Bounds on the magnetization of the Hubbard model on the three-leg ladder at n = 1/2

Spin-½ electrons move on an infinite one-dimensional lattice with sites A, B and C in each cell. Each cell's bonds, with the far end's cell offset in brackets, are of three types:
  α (legs): A–A(1), C–C(1)
  β (legs): B–B(1)
  γ (rungs): A–B, B–C
Coordination numbers are 3 for A and C, and 4 for B.

  H = −Σ_bonds t T_ij + Σ_sites U d_i,

with T_ij = Σ_σ (c†_iσ c_jσ + h.c.), n_i = n_i↑ + n_i↓ and d_i = n_i↑ n_i↓. Here t = 1 and U = 1. There are n = 1/2 electrons per site, or 3/2 per cell. Let m be twice the total Sᶻ per site, and e(m) the lowest energy per site at that m. How large can m be in a ground state, with and without a field term −b m?

Bounds are rounded outwards (lower ones down, upper ones up), the lines' intercepts down and trial values Φ up; a tiny safety margin can shift even round values. Percentages come from the printed numbers, and the percentage of saturation is rounded up.

Lower bounds come from Anderson's argument. In a symmetry-averaged state equivalent terms have equal means, so one cell of H − μ Σ n_i − 2bSᶻ has the same mean as any cluster operator h with the same total coefficient for each type of term. That mean is at least the lowest level of h over all particle numbers. The equivalent sites are A ~ C. The coefficients are optimized on the sites A0 B0 A1 B1, and then on A0 B0 A1 B1 C1 A2 B2, there with T_ij and S_i·S_j allowed on further pairs (S_i the spin at i), in 2 s a point. Sites are named by position, so B1 is site B of cell 1. Upper bounds are from matrix-product states of bond dimension up to 56. The gap between the two is given relative to the energy 1.122 that the lowest trial state gains over uncorrelated sites, filled at random so as to minimize just the on-site terms. These have energy 0.

At m = 1/18, with sites numbered from 1 as listed, the coefficients on four sites, at μ = −1.77 and b = 1.2, round to
  h = −2 T_13 − T_24 − 2(T_12 + T_34)/2 + 2(d_1 + d_3)/2 + (d_2 + d_4)/2 + 3.54(n_1 + n_3)/2 + 1.77(n_2 + n_4)/2 − 4.8(Sᶻ_1 + Sᶻ_3)/2 − 2.4(Sᶻ_2 + Sᶻ_4)/2.
With 0, 1, 2, … electrons the lowest levels are about 0.00, −2.13, −2.278, −2.13, −1.22, 1.08, 3.68, 7.35, 13.62. The proved minimum gives e ≥ [−2.2781 − 1.77 × 1.5 + 1.2 × 1/6]/3 ≥ −1.578.

At m = 7/18, the coefficients on four sites, at μ = −1.77 and b = 1.3, round to
  h = −2 T_13 − T_24 − 2(T_12 + T_34)/2 + 2(d_1 + d_3)/2 + (d_2 + d_4)/2 + 3.54(n_1 + n_3)/2 + 1.77(n_2 + n_4)/2 − 5.2(Sᶻ_1 + Sᶻ_3)/2 − 2.6(Sᶻ_2 + Sᶻ_4)/2.
The levels are about 0.00, −2.22, −2.295, −2.21, −1.36, 1.02, 3.67, 7.25, 13.62. The proved minimum gives e ≥ [−2.2954 − 1.77 × 1.5 + 1.3 × 7/6]/3 ≥ −1.145.

The table's other lower bounds, including all those on 7 sites, come from separate certificates that are not shown. Unless stated otherwise, what follows uses the better lower bound in each row. Full polarization is m = 1/2. Each certificate holds at every m, as a line of slope b below e(m).
m | lower bound, 4 sites | lower bound, 7 sites | upper bound | gap | the better bound's line
0 | −1.610 | −1.258 | −1.122 | 12% | −1.258
1/18 | −1.578 | −1.257 | −1.113 | 13% | −1.26 + 0.043m
1/6 | −1.434 | −1.243 | −1.078 | 15% | −1.287 + 0.26m
5/18 | −1.289 | −1.151 | −1.007 | 13% | −1.476 + 1.168m
1/3 | −1.217 | −1.086 | −0.951 | 12% | −1.484 + 1.192m
7/18 | −1.145 | −1.019 | −0.891 | 11% | −1.493 + 1.217m
1/2 | −1.001 | −0.880 | −0.745 | 12% | –
At full polarization any large enough b will do, so no line is listed.

Without a field, no line may lie above a trial energy at the ground state's m. Here the state with m = 0 reaches −1.122, so m ≤ (−1.122 + 1.476)/1.168 ≤ 0.31. That is 62% of saturation at most. By convexity and spin reversal e(0) is the minimum, so full polarization costs at least −0.880 + 1.122 = 0.242 and at most −0.745 + 1.258 = 0.513 per site. To beat the state with m = 1/6, saturation needs b ≥ (−0.880 + 1.078)/(1/3) ≥ 0.594.

In a field, m minimizes e − bm. A line a + sm and a trial value Φ of e − bm then require a + (s − b)m ≤ Φ.
  At b = 0.2 the state with m = 1/18 reaches −1.124, so m ≤ (−1.124 + 1.493)/(1.217 − 0.2) ≤ 0.37.
  At b = 0.5 the state with m = 1/6 reaches −1.161, so m ≤ (−1.161 + 1.493)/(1.217 − 0.5) ≤ 0.47.
  At b = 1 the state with m = 5/18 reaches −1.284, so m ≥ (−1.284 + 1.258)/(0 − 1) ≥ 0.02.
  At b = 0.7 the table's lines give no useful limit on m.

Convexity also brackets the field that holds a given m between chords (lower limits under 0.01 are left out):
  m = 1/18: b ≤ (−0.891 + 1.257)/(1/3) ≤ 1.10
  m = 1/6: b ≤ (−0.745 + 1.243)/(1/3) ≤ 1.50
  m = 5/18: b ≤ (−0.745 + 1.151)/(2/9) ≤ 1.83
  m = 1/3: b ≥ (−1.086 + 1.122)/(1/3) ≥ 0.10 and b ≤ (−0.745 + 1.086)/(1/6) ≤ 2.05
  m = 7/18: b ≥ (−1.019 + 1.113)/(1/3) ≥ 0.28 and b ≤ (−0.745 + 1.019)/(1/9) ≤ 2.47